A lower bound from overlapping impurity models for the dication of m-xylylene in the Hubbard model

The neutral parent is C₈H₈, with the SMILES [CH2]c1cccc([CH2])c1. Its eight carbons, numbered in that order, have one π orbital each, and the eight bonds are 1–2–…–7, 2–8 and 6–8. The Hamiltonian is H = −t Σ hᵢⱼ + U Σ nᵢ↑nᵢ↓, where hᵢⱼ = Σσ (c†ᵢσ cⱼσ + h.c.) hops along a bond. Here t = 1 and U = 1.5, so energies are in units of t.

We bound E₀, the lowest energy of this finite lattice model with six π electrons, by writing H as small impurity models plus free electrons.

Bounds are rounded outwards (lower ones down, upper ones up). Gaps and their percentages come from the printed numbers.

The Hückel levels are ±2.175, ±1.414, ±1.126 and 0 (twice), so six free electrons close a shell below a gap of 1.126. The best determinant found gives −7.629 and a Lanczos vector of spin 0 over 3136 determinants gives E₀ ≤ −7.872. The difference, 0.243, serves as the correlation energy.

Let P be the spin-summed density matrix of free electrons at a temperature τ. For τ = 0.2, the best of seven tried for single atoms, the chemical potential is −0.61 and the occupations, each rounded from its full value, are over 1.99, 1.96, 1.86, 0.09 (×2) and under 0.01 (×3). In P, atom i is tied to just one other orbital, its bath fᵢ ∝ Σ Pᵢⱼcⱼ over j ≠ i. Since 1.5n↑n↓ = 0.75(n − 1)² + 0.75(n − 1), we take from H, for each atom, the two-orbital piece 0.75(nᵢ − 1)² − vΣσ(c†ᵢσfᵢσ + h.c.) + a(nᵢ − 1) + b(Σσ f†ᵢσfᵢσ − 1), with fᵢ normalized. What remains has no interaction, and the lowest energies of all the parts add up to a lower bound, although the fᵢ overlap. A piece's lowest energy is taken over all electron numbers. Below, fᵢ is row i of 100P, rounded and without its smallest entries, for the first of the equivalent atoms; v, a and b are tuned; and the slack is the piece's mean in the symmetry-averaged trial state less its bound.

atoms | fᵢ ∝ | v | a | b | energy ≥ | slack
1, 7 | 62c₂ + 29c₈ + 23c₃ − 21c₅ − 11c₄ − 8c₆ − 8c₇ | 0.3 | 0.94 | 0.17 | −0.4807 | 0.011
2, 6 | 62c₁ + 54c₈ + 51c₃ − 18c₅ − 8c₇ | 0.99 | 1.14 | 0.87 | −1.6527 | 0.011
3, 5 | 64c₄ + 51c₂ + 23c₁ + 21c₅ − 21c₇ − 18c₆ | 0.35 | 0.7 | 0.23 | −0.4711 | 0.030
4 | 64c₃ + 64c₅ − 21c₈ − 11c₁ − 11c₇ | 0.82 | 1.03 | 0.69 | −1.3303 | 0.016
8 | 54c₂ + 54c₆ + 29c₁ + 29c₇ − 21c₄ | 0.33 | 0.81 | 0.21 | −0.4735 | 0.025

The 8 pieces add up to at least −7.0128. H's one-body matrix less theirs has eigenvalues e = −2.323, −1.580, −1.295, −1.291, −1.288 (twice), −1.264 and −0.510, and the remainder is Σ e(n − 1) over those orbitals, plus (U/2)(6 − 8) = −1.5. With 6 electrons Σ e(n − 1) is at least 0.443, so E₀ ≥ −1.5 + 0.443 − 7.0128 = −8.0698. The 8 pieces' slacks add up to 0.145, which is 73% of the 0.1978 between this and the upper bound. The pieces take so much hopping that the gap at the Fermi level shrinks from 1.126 to almost nothing in the remainder.

With P unrounded, τ sets how far the baths reach. A piece can also be a bond with its baths (orthogonalized to it and each other), any one-body terms and tuned shares of U. Each bound is found and verified in about 0.3 s for atoms and 0.9 s for bonds, and gaps are shares of the correlation energy.

τ | neighbours' share of Σ Pᵢⱼ², i ≠ j | E₀ ≥ from 8 atoms | gap | E₀ ≥ from 8 bonds | gap
0.1 | 80% | −8.075 | 84% | −7.953 | 33%
0.2 | 82% | −8.069 | 81% | −7.958 | 35%
0.3 | 87% | −8.094 | 91% | −7.966 | 39%
0.5 | 93% | −8.179 | 126% | −7.980 | 44%
0.7 | 96% | −8.254 | 157% | −7.991 | 49%
1 | 98% | −8.324 | 186% | −8.009 | 56%
2 | 99% | −8.390 | 213% | −8.041 | 70%

At τ = 0.1, the 10 connected triples with their baths (up to six orbitals, 30 s) give E₀ ≥ −7.897, a gap of 10%. Without baths, the bounds and gaps are −9.432 (642%) for atoms, −8.835 (396%) for bonds, −8.386 (212%) for triples and −8.082 (86%) for connected sets of four. At best, −7.897 ≤ E₀ ≤ −7.872. At other U, the best of those temperatures give:

U | best determinant | E₀ ≤ | τ | E₀ ≥ from atoms | gap | τ | E₀ ≥ from bonds | gap
0.5 | −8.8222 | −8.8488 | 0.1 | −8.8723 | 88% | 0.1 | −8.8583 | 36%
1 | −8.222 | −8.330 | 0.1 | −8.424 | 87% | 0.1 | −8.367 | 34%
2 | −7.042 | −7.471 | 0.2 | −7.798 | 76% | 0.1 | −7.609 | 32%
4 | −5.216 | −6.327 | 0.5 | −7.179 | 77% | 0.7 | −6.710 | 34%
8 | −3.960 | −5.265 | 0.7 | −6.696 | 110% | 1 | −5.884 | 47%